A particle in a convex pentagon

The vertices are A(0, 0), B(7, 0), C(5, 3), D(2, 5) and E(1, 3). Bound the lowest eigenvalue λ of the continuum −∇² with hard walls.

Bounds are rounded outwards (lower ones down, upper ones up), and mean energies are rounded up. Gaps and errors come from the printed bounds.

Each side has a linear function d that vanishes on it, and a point's distance from it is d/|∇d|.

side | function | length | value at (3, 2) | length/distance
AB | d₁ = y | 7 | 2 | 7/2
BC | d₂ = 21 − 3x − 2y | √13 | 8 | 13/8
CD | d₃ = 19 − 2x − 3y | √13 | 7 | 13/7
DE | d₄ = 2x + 1 − y | √5 | 5 | 1
EA | d₅ = 3x − y | √10 | 7 | 10/7

The area is S = 20.5, the perimeter P = 19.6094, and the last column adds up to Q = 9.4107. As 11d₁ + 3d₃ + 2d₅ = 57, the inradius is R ≤ 57/(11 + 3√13 + 2√10) ≤ 2.026. With j = 2.4048255… the first zero of J₀, the classical inequalities for convex regions give:

name | inequality | bound
Hersch | λ ≥ (π/2R)² | 0.6011
Makai | λ ≥ (πP/4S)² | 0.5644
Faber–Krahn | λ ≥ πj²/S | 0.8862
Pólya–Szegő | λ ≤ j²Q/2S | 1.328
Pólya | λ ≤ (πP/2S)² | 2.258

Next, |∇ψ|² = (1/10)(∂xψ − 3∂yψ)² + (1/10)(3∂xψ + ∂yψ)². The longest chords in these directions are (5/3)×(1, −3) (between D and (11/3, 0)) and (21/11)×(3, 1) (between A and (63/11, 21/11)). On a chord t×v, the squared derivative along v costs at least π²/t², so λ ≥ π²(9/250 + 121/4410) ≥ 0.6261.

Barta's bound is the infimum of −∇²φ/φ for a positive φ. With φ = d₁ d₂^0.2 d₃^0.8 d₅ that ratio is

2.08/d₂² + 2.08/d₃² + 0.8/(d₁d₂) + 4.8/(d₁d₃) + 2/(d₁d₅) − 3.84/(d₂d₃) + 2.8/(d₂d₅) + 4.8/(d₃d₅).

Exact Bernstein coefficients on 19 triangles show it to be at least 0.683. At (2.8, 2.1), where d = (2.1, 8.4, 7.1, 4.5, 6.3), it is 0.6850. This bound is below Faber–Krahn's.

Crouzeix–Raviart elements prove λ₂ ≥ 2.25, so Temple's bound is mean − variance/(2.25 − mean). The trial states are d₁d₂d₃d₄d₅ times a polynomial. The mean energy and variance below belong to the polynomial that is best for Temple, and Rayleigh's upper bound has its own.

degree | terms | mean | variance | Temple | Rayleigh | gap/Rayleigh | time
0 | 1 | 1.506 | 2.64 | no bound | 1.506 | – | 6 ms
1 | 3 | 1.164 | 0.686 | 0.532 | 1.138 | 53% | 7 ms
2 | 6 | 1.194 | 0.657 | 0.571 | 1.112 | 49% | 9 ms
4 | 15 | 1.222 | 0.586 | 0.651 | 1.086 | 40% | 20 ms
6 | 28 | 1.216 | 0.5243 | 0.708 | 1.076 | 34% | 30 ms
8 | 45 | 1.214 | 0.480 | 0.750 | 1.0713 | 30% | 40 ms

Lehmann–Goerisch with 651 quintic finite-element functions gives 1.065963 ≤ λ ≤ 1.065964. Measured from the latter, Temple's error at degree 8 is about 59 times Rayleigh's. At E, with 171.9°, ψ grows as r^1.05, but these polynomials as r².